Three qubits on a chain with ZZ coupling, and one mode with anisotropic coupling

With Pauli matrices X, Y, Z and an untruncated oscillator a, in units of a's quantum,
H = Z₁ + Z₂ + Z₃ + 0.5(Z₁Z₂ + Z₂Z₃) + a†a + [(0.5(X₁ − X₂ + X₃) + 0.25i(Y₁ − Y₂ + Y₃))a† + h.c.].
Bound the ground energy E from below, by sums of squares and by constraints on the ground state's moments.

Bounds are rounded outwards (lower ones down, upper ones up). Gaps and percentages come from the printed numbers, unless stated otherwise.

H is real and commutes with Z₁Z₂Z₃(−1)^(a†a) and the relabelling (3 → 1, 1 → 3). A Ritz state with up to 16 quanta gives E ≤ −3.25135, which is S ≈ 1.25 below the uncoupled level at −2.000. Dropping the square A†A with A = 0.5(X₁ − X₂ + X₃) + 0.25i(Y₁ − Y₂ + Y₃) + a leaves −0.9375 + 1.25(Z₁ + Z₂ + Z₃) + 0.5(X₁X₂ + Z₁Z₂ − X₁X₃ + X₂X₃ + Z₂Z₃) + 0.125(Y₁Y₂ − Y₁Y₃ + Y₂Y₃), so E ≥ −3.9540, a gap of 0.56 S.

Any other squares A†A may be dropped too, if what remains acts on the qubits alone. Letting A combine a, a† and qubit operators of the same symmetry gives −3.3412, closing 87% of that gap. Further terms in A, the best pair first, with the runners-up in brackets:
X₁X₃a and X₁X₃a†: −3.2845, 95% closed (in their place, the pair with Z₂a would reach about −3.2965 and that with Z₁Z₃a −3.3040).
Z₂a and Z₂a†: −3.2620, 98% closed (in their place, the pair with X₁Z₂X₃a would reach about −3.2620 and that with (X₁X₂a + X₂X₃a) −3.2634).

Pruned and rounded, such a certificate is H = R + Σ Qᵢⱼvᵢ†vⱼ, with Q positive semidefinite and given by its lower triangle:
v = (X₁ + X₃, i(Y₁ + Y₃), X₂, iY₂, X₁Z₂ + Z₂X₃, Z₁X₂ + X₂Z₃, i(Z₁Y₂ + Y₂Z₃), iY₁Y₂Y₃, a, a†),
Q = [0.283; −0.138, 0.18; −0.319, 0.223, 0.402; 0.237, −0.244, −0.344, 0.348; 0.027, −0.061, −0.059, 0.078, 0.025; −0.057, 0.129, 0.125, −0.164, −0.049, 0.104; 0.116, −0.077, −0.144, 0.121, 0.02, −0.042, 0.053; −0.012, 0.008, 0.015, −0.013, −0.002, 0.004, −0.005, 0.002; 0.321, 0.058, −0.235, 0.021, −0.063, 0.131, 0.093, −0.01, 0.787; 0.179, −0.192, −0.265, 0.271, 0.063, −0.131, 0.093, −0.01, 0, 0.213].
Expanding reproduces H's terms with oscillators, here up to adjoints and relabelling:
X₁a: 0.321 + 0.179 = 0.5
iY₁a: −0.058 − 0.192 = −0.25
X₂a: −0.235 − 0.265 = −0.5
iY₂a: −0.021 + 0.271 = 0.25
a†a: 0.787 + 0.213 = 1
X₁Z₂a: −0.063 + 0.063 = 0
Z₁X₂a: 0.131 − 0.131 = 0
iZ₁Y₂a: −0.093 + 0.093 = 0
iY₁Y₂Y₃a: 0.01 − 0.01 = 0
What remains is R = −2.255 + 0.232(Z₁ + Z₃) + 0.036Z₂ + 0.224(X₁X₂ + X₂X₃) + 0.338(Y₁Y₂ + Y₂Y₃) − 0.238(Z₁Z₂ + Z₂Z₃) − 0.616X₁X₃ − 0.334Y₁Y₃ − 0.314Z₁Z₃ + 0.074(X₁X₂Z₃ + Z₁X₂X₃) − 0.108X₁Z₂X₃ + 0.13(Y₁Y₂Z₃ + Z₁Y₂Y₃) + 0.03Y₁Z₂Y₃ − 0.168Z₁Z₂Z₃, whose lowest eigenvalue gives E ≥ −3.392. This short version closes 80% of the first gap.

Allowing every A that is linear in the oscillator is the same as minimizing ⟨H⟩ over moments of degree 2 with all ⟨A†A⟩ ≥ 0, and gives −3.2545. An eigenstate also has ⟨[H, O]⟩ = 0, which that optimum violates. Of the most violated cases, these four gain most, with shares from unrounded bounds:
[H, X₁Z₃a] = −0.5Z₃ − 0.25(X₁X₃ − Z₁Z₃) − 0.5iX₁Y₃ + 0.5X₁X₂Z₃ + 0.25iX₁Y₂Z₃ − X₁Z₃a + 2iY₁Z₃a + iY₁Z₂Z₃a + 0.5(X₁X₃a² − X₁X₃a†a − Z₁Z₃a² + Z₁Z₃a†a) − i(X₁Y₃a² + X₁Y₃a†a) has the mean 0.016. Imposed alone, it closes 2.9% of what is left.
[H, Y₁X₂Y₃a] = −0.25i(Y₁X₂ + X₂Y₃) + 0.5Y₁Y₃ + 0.5i(Y₁X₂Z₃ + Z₁X₂Y₃) − 0.25Y₁Z₂Y₃ − 2i(X₁X₂Y₃a + Y₁X₂X₃a − Y₁Y₂Y₃a) − Y₁X₂Y₃a + i(Y₁X₂Z₃a² + Y₁X₂Z₃a†a + Z₁X₂Y₃a² + Z₁X₂Y₃a†a) + 0.5(Y₁Z₂Y₃a² − Y₁Z₂Y₃a†a) has the mean −0.023. Imposed alone, it closes 2.6% of what is left.
[H, X₁Z₂a] = −0.5Z₂ + 0.25(X₁X₂ + Z₁Z₂) + 0.5iX₁Y₂ − 0.5X₁Z₂X₃ − 0.25iX₁Z₂Y₃ + iY₁a − X₁Z₂a + 2iY₁Z₂a − 0.5(X₁X₂a² − X₁X₂a†a + Z₁Z₂a² − Z₁Z₂a†a) + i(X₁Y₂a² + X₁Y₂a†a) has the mean 0.016. Imposed alone, it closes 2.5% of what is left.
[H, X₁Y₂Y₃a] = −0.25i(X₁Y₂ − X₁Y₃) − 0.5Y₂Y₃ + 0.5i(X₁Y₂Z₃ − X₁Z₂Y₃) + 0.25Z₁Y₂Y₃ − 2i(X₁X₂Y₃a + X₁Y₂X₃a − Y₁Y₂Y₃a) − X₁Y₂Y₃a + i(X₁Y₂Z₃a² + X₁Y₂Z₃a†a − X₁Z₂Y₃a² − X₁Z₂Y₃a†a) − 0.5(Z₁Y₂Y₃a² − Z₁Y₂Y₃a†a) has the mean −0.018. Imposed alone, it closes 2.4% of what is left.
A ground state has ⟨O†[H, O]⟩ ≥ 0 as well, since O cannot lower its energy. One case limits the fourth moment:
O = a²: ⟨X₁a†²a − X₂a†²a + X₃a†²a + 0.5i(Y₁a†²a − Y₂a†²a + Y₃a†²a) + 2a†²a²⟩ ≤ 0.

In the table O runs over the products whose commutator fits the degree, and ⟨Oᵢ†[H, Oⱼ]⟩ is a positive matrix. A row keeps the bound from a subset of its constraints if that came out higher.
constraints | moments | lower bound | gap/S | time
degree 2: squares | 67 | −3.2545 | 0.0025 | 30 ms
and [H, O] | 67 | −3.25173 | 3.0e-4 | 30 ms
and O†[H, O] | 67 | −3.25173* | 3.0e-4 | 0.1 s
degree 4: squares alone | 161 | −3.2545 | 0.0025 | 0.2 s
and O†[H, O] for O = a² | 161 | −3.2530 | 0.0013 | 0.1 s
and [H, O] | 161 | −3.25146 | 8.8e-5 | 0.1 s
and O†[H, O] | 161 | −3.25146* | 8.8e-5 | 3 s
*Proved, but the solver was too inaccurate to tell whether these constraints give more.
Squares of degree 4 alone gain nothing, as their quartic terms cannot cancel. The solver's residuals are bounded with the ground state's ‖aᵏψ‖ ≤ 2.25ᵏ, which follows from taking those powers for O. Maximizing ⟨H⟩ under the last row's constraints gives E ≤ −3.2472 with no trial state.

With ⟨H⟩ held below the Ritz bound, the sixth row encloses these moments of the equal mixture of ground states:
moment | first row's optimum (uncertified) | proved
⟨Z₁⟩ | −0.610 | [−0.6139, −0.6131]
⟨Z₂⟩ | −0.419 | [−0.420, −0.418]
⟨Z₁Z₂⟩ | 0.209 | [0.210, 0.213]
⟨X₁a⟩ | −0.903 | [−0.890, −0.886]
⟨iY₁a⟩ | 0.180 | [0.1786, 0.1796]
⟨X₂a⟩ | 1.006 | [0.988, 0.992]
⟨iY₂a⟩ | −0.194 | [−0.193, −0.191]
⟨a²⟩ | 1.267 | [1.242, 1.248]
⟨a†a⟩ | 1.263 | [1.221, 1.227]